¹²B in the p3/2–p1/2 shell model with a Gaussian force, spin 3

¹²B is modelled as three protons and five neutrons outside an inert ⁴He core, in the finite basis of the orbits 0p3/2 and 0p1/2 at ε = 0 and 3 MeV. They interact only through the force v exp(−r₁₂²/(0.8 b)²), for oscillator orbitals of length b, with v = −48, −32, 0 and 0 MeV in triplet-even, singlet-even, triplet-odd and singlet-odd states. Bound E, the lowest of the 5 levels with spin I = 3.

Bounds are rounded outwards (lower ones down, upper ones up). Gaps come from the printed numbers, and each set of other percentages is rounded to sum to 100%, counting any unlisted rest.

Diagonal elements of the interaction V, in MeV:
p3/2–p3/2, J = 0…3: −2.44, −2.26, −0.67, −3.03
p3/2–p1/2, J = 1, 2: −3.82, −3.03 (T = 0) and 0, −1.35 (T = 1)
p1/2–p1/2, J = 0, 1: −1.22, −2.45
Between J = 0 pairs in p3/2, p1/2, V ≈ [−2.44, −1.73; −1.73, −1.22].

Average over all determinants of protons (p3/2)³, neutrons (p3/2)⁴ (p1/2)¹. Pair counts times means of the unrounded V, isospin 0 then 1, are 7.5·(−2.8015) + 13.5·(−0.9690) for p3/2–p3/2 and 1.5·(−3.3283) + 5.5·(−0.8425) for p3/2–p1/2. With Σε = 3, this centroid, taken without regard to spin, is −40.72.

H is the sum over 28 pairs of V + (ε₁ + ε₂)/7, whose lowest eigenvalues, with their (J, T), are at least −5.224 (1, 0), −3.422 (0, 1), −3.034 (3, 0) and −2.605 (2, 0). So E ≥ 28·(−5.224) ≥ −146.28. By Yang's bound one pair state holds at most 8·6/(2·12) = 2 pairs, so filling the multiplets gives E ≥ 6·(−5.224) + 6·(−3.422) + 14·(−3.034) + 2·(−2.605) ≥ −99.57.

Minimizing ⟨H⟩ over two-body density matrices that obey necessary conditions gives a lower bound. Coupled to good angular momentum, the matrix has 15 entries, with ⟨I²⟩ = 12 (which fixes the spin only on average) and ⟨T²⟩ ≥ 2. D, Q and G require ⟨O†O⟩ ≥ 0 for O = aa, a†a† and a†a, and T1 and T2 require ⟨O†O + OO†⟩ ≥ 0 for a†a†a† and a†a†a, in blocks labelled by the rank and isospin of O. Where a row's optimum clearly violates a block not yet imposed, one is named. The last row gives up isospin averaging, to fix exactly Z = 3 valence protons.
conditions | blocks, largest size | E ≥ | gap | violated eigenvalue | time
D | 6, 3 | −77.7129 | 694% | G(1, 0): −2.3 | 20 ms
DQ | 12, 3 | −44.6094 | 92% | G(1, 0): −0.28 | 20 ms
DG | 14, 4 | −44.5809 | 92% | Q(0, 1): −0.22 | 30 ms
DQG | 20, 4 | −41.9593 | 44% | T2(1/2, 1/2): −0.14 | 30 ms
+T1 | 27, 5 | −41.7201 | 40% | T2(1/2, 1/2): −0.077 | 30 ms
+T2 | 36, 17 | −41.2984 | 32% | – | 50 ms
+sharp Z | 40, 33 | −39.5439 | 0.058% | – | 0.2 s
From above, diagonalization (6 states, 20 ms) gives −39.5407. So −39.5439 ≤ E ≤ −39.5407 MeV, with the lower bound from the +sharp Z row, whose own certificate isn't printed. Gaps to that upper bound are shares of 5.50 MeV, the depth of V's lowest eigenvalue.

In the trial state, the DQG certificate's squares make up its gap of 2.4186 MeV (G 75%, Q 25%). Of its 8 G blocks, these matter most. Listed, from unrounded values, are the lowest eigenvalue at the DQ optimum, the MeV lost if the block is dropped, its squares' value in the trial state, and the main transitions in its leading square (where that is well determined).
block | eigenvalue | loss | value | transitions
(1, 0) | −0.28 | 2.6 | 1.79 | 68% p1/2→p3/2, 14% p3/2→p3/2, 9% p1/2→p1/2
(0, 0) | −0.18 | 0.031 | 0.03 | –

The orbits' occupations (uncertified), and the number of pairs in the fullest J = 0 isotriplet:
optimum | p3/2 | p1/2 | pairs
DQ | 5.74 | 2.26 | 1.31
DQG | 6.09 | 1.91 | 1.80
+T1 | 5.87 | 2.13 | 1.58
+T2 | 6.05 | 1.95 | 1.66
diagonalization | 5.85 | 2.15 | 1.43

With ⟨H⟩ ≤ −39.53 (just above the upper bound) added, the last rung proves that the lowest state has, on average, 5.80 to 5.89 nucleons in p3/2 and 2.11 to 2.20 in p1/2. So p3/2 holds at least 1.11 fewer than the 7 of simple filling.